Moment hierarchy for the spin-1/2 Heisenberg model on the Pt₃O₄ net

Spins 1/2 sit on the infinite Pt₃O₄ net (four- and three-coordinated sites). Its 3D cell has 14 sites (A1 to A6, B1 to B8), and B2(0,1,0) is B2 shifted by (0,1,0) cells. Each cell's 24 bonds are equivalent, with J = 1: A1–B1, A1–B2, A1–B3, A1–B4, A2–B2(0,1,0), A2–B3, A2–B6, A2–B8(0,1,0), A3–B1(0,−1,0), A3–B4, A3–B5, A3–B7, A4–B5, A4–B6, A4–B7(0,1,0), A4–B8, A5–B2, A5–B4(0,0,1), A5–B5(1,0,1), A5–B8(1,0,0), A6–B1, A6–B3(0,0,−1), A6–B6(1,0,−1), A6–B7(1,1,0).
H = Σ J Sᵢ·Sⱼ counts each bond once, with ħ = 1. Bound the ground-state energy per site, e.

Bounds and proved ranges are rounded outwards (lower ends down, upper ends up). Gaps and percentages come from the printed numbers.

Let c be the mean of ⟨S·S⟩ over the bonds. Then e = (12/7)c. Squares give a first bound. Their four-spin terms cancel by S×S = iS, and an unbonded pair is given its extreme S·S.
Let S be A1's spin, and L the sum over B1, B2, B3, B4. For U = −3S − 0.5 L + iS×L and V = 1.5 + S·L,
  0 ≤ U†·U + V² = 9 + 10S·L + L².
On average S·L = 4c and L² ≤ 6, so 40c ≥ −15.
Multiplying by 3/70 gives e ≥ −0.6429.

Any state bounds e from above. These repeat a unit along the given cell vectors, perhaps with commuting or disjoint gates on top, so that interval arithmetic can evaluate them on the infinite lattice.
optimized unit | repeated by | e ≤
14 unentangled spins | (1,0,0) (0,1,0) (0,0,1) | −0.4285
14 spins with 24 commuting gates exp(−iθSᶻSᶻ), one a bond, in local axes | (1,0,0) (0,1,0) (0,0,1) | −0.5672
one 16-site and one 12-site cluster | (1,0,0) (0,1,1) (0,1,−1) | −0.5242
one 16-site and one 12-site cluster joined by four 4-site and four 3-site gates | (1,0,0) (0,1,1) (0,1,−1) | −0.5709

The matrix ⟨P†Q⟩ over any list of operators is positive semidefinite in every state. A ground state averaged over symmetries keeps its energy, so entries can be equated under translations and 48 point operations, and many vanish or coincide by spin symmetries and time reversal. Optimizing over the remaining entries, or moments, is a semidefinite program, whose dual certificate is verified in interval arithmetic. Lists are centred on A1 and B1, with 1 included, and reach is the sum of an operator's sites' distances from the centre, in bonds. For example, with A1, B1, B2 as sites 0 to 2, the matrix's real part, summed over components, includes
P \ Q | S₀ | S₁ | S₂ | iS₀×S₁ | iS₀×S₂
S₀ | 3/4 | c | c | −c | −c
S₁ | c | 3/4 | ⟨S₁·S₂⟩ | c | 0
S₂ | c | ⟨S₁·S₂⟩ | 3/4 | 0 | c
iS₀×S₁ | −c | c | 0 | 3/8 − (1/2)c | (1/2)⟨S₁·S₂⟩
iS₀×S₂ | −c | 0 | c | (1/2)⟨S₁·S₂⟩ | 3/8 − (1/2)c

rung | operators added (how many at each centre) | moments | e ≥ | relative gap to −0.5709 | seconds
1 | Sᵢ to reach 1 (5+4) | 4 | −1.2858 | 125% | <0.1
2 | Sᵢ to reach 5 (139+121) | 177 | −1.2858 | 125% | 0.3
3 | Sᵢ·Sⱼ on bonds to reach 5 (36+30) | 241 | −0.8572 | 50% | 0.6
4 | Sᵢ×Sⱼ on bonds to reach 5 (36+30) | 369 | −0.6251 | 9.5% | 1
5 | rank-2 SᵢSⱼ on bonds to reach 5 (36+30) | 369 | −0.6251 | 9.5% | 1
6 | products of spins two steps apart to reach 2 (42+36) | 591 | −0.6109 | 7.0% | 2
7 | three-spin products to reach 3 (56+48) | 1234 | −0.6040 | 5.8% | 5
8 | Sᵢ×Sⱼ on bonds to reach 7 (84+84); products of spins two steps apart to reach 4 (126+117); three-spin products to reach 6 (168+156) | 4427 | −0.5977 | 4.7% | 54
Rank 2 is the symmetric traceless part of the tensor product, and pairs two steps apart get all three products. Three-spin products live on connected triples, as Sᵢ(Sⱼ·Sₖ) and Sᵢ·(Sⱼ×Sₖ). The levels of a four-arm star require 4c ≥ −1.5, but rungs 1, 2 and 3 have −3.000, −3.000 and −2.000. Rung 4 has −1.459.

Starting from rung 7's −0.6040, each group of operators is either dropped or extended by one shell, and the extensions' gains were used to choose rung 8:
operators | e ≥ if dropped | next reach (how many) | moments | e ≥ if extended
Sᵢ | −0.6116 | 6 (213+219) | 1752 | −0.6037
Sᵢ·Sⱼ on bonds | −0.6040 | 7 (84+84) | 1420 | −0.6040
Sᵢ×Sⱼ on bonds | −0.6150 | 7 (84+84) | 1605 | −0.6011
rank-2 SᵢSⱼ on bonds | −0.6040 | 7 (84+84) | 1791 | −0.6040
products of spins two steps apart | −0.6060 | 4 (126+117) | 1850 | −0.6022
three-spin products | −0.6109 | 5 (72+84) | 1620 | −0.6020
Dropping Sᵢ×Sⱼ on bonds costs most, 0.011 or 33% of that rung's gap. Of the extensions that were run, that of Sᵢ×Sⱼ on bonds gains most, 0.0029 or 8.8% of that rung's gap. Adding Sᵢ·Sⱼ on bonds gained 0.4286 at first, but none of that is lost by dropping them now.

Rung 8 raises the −0.6429 worked out above to −0.5977, with a separate certificate that isn't printed. So −0.5977 ≤ e ≤ −0.5709, which is 0.1424 to 0.1692 below the unentangled state's −0.4285. Quantum Monte Carlo on 896 sites at temperature 1/40 gives an uncertified −0.5833 ± 0.0001, 54% of the way from the lower bound to the upper. Minimizing and maximizing a mean under rung 7 and e ≤ −0.5709 bounds it too.
symmetry-averaged mean | rung 8, uncertified | proved range
S·S on A1–A2 (2 steps) | 0.173 | 0.079 to 0.230
S·S on A1–B5 (3 steps) | −0.170 | −0.267 to 0.003
S·S on A1–B1(0,−1,0) (3 steps) | −0.169 | −0.271 to 0.004
S·S on A1–A4 (4 steps) | 0.157 | ≥ −0.106
S·S on A1–A2(1,0,0) (4 steps) | 0.148 | ≥ −0.087

At other values of the spin S, rung 7 and a state with commuting gates, its repeating unit and angles chosen afresh for each row, give these bounds, beside the rung's uncertified means, all divided by S²:
S | e/S² ≥ | e/S² ≤ | relative gap | c | S·S on A1–A2
1 | −2.0448 | −1.9758 | 3.5% | −1.19 | 0.82
3/2 | −1.9273 | −1.8850 | 2.2% | −1.12 | 0.88
2 | −1.8711 | −1.8410 | 1.6% | −1.09 | 0.91
5/2 | −1.8383 | −1.8149 | 1.3% | −1.07 | 0.93
3 | −1.8168 | −1.7978 | 1.1% | −1.06 | 0.94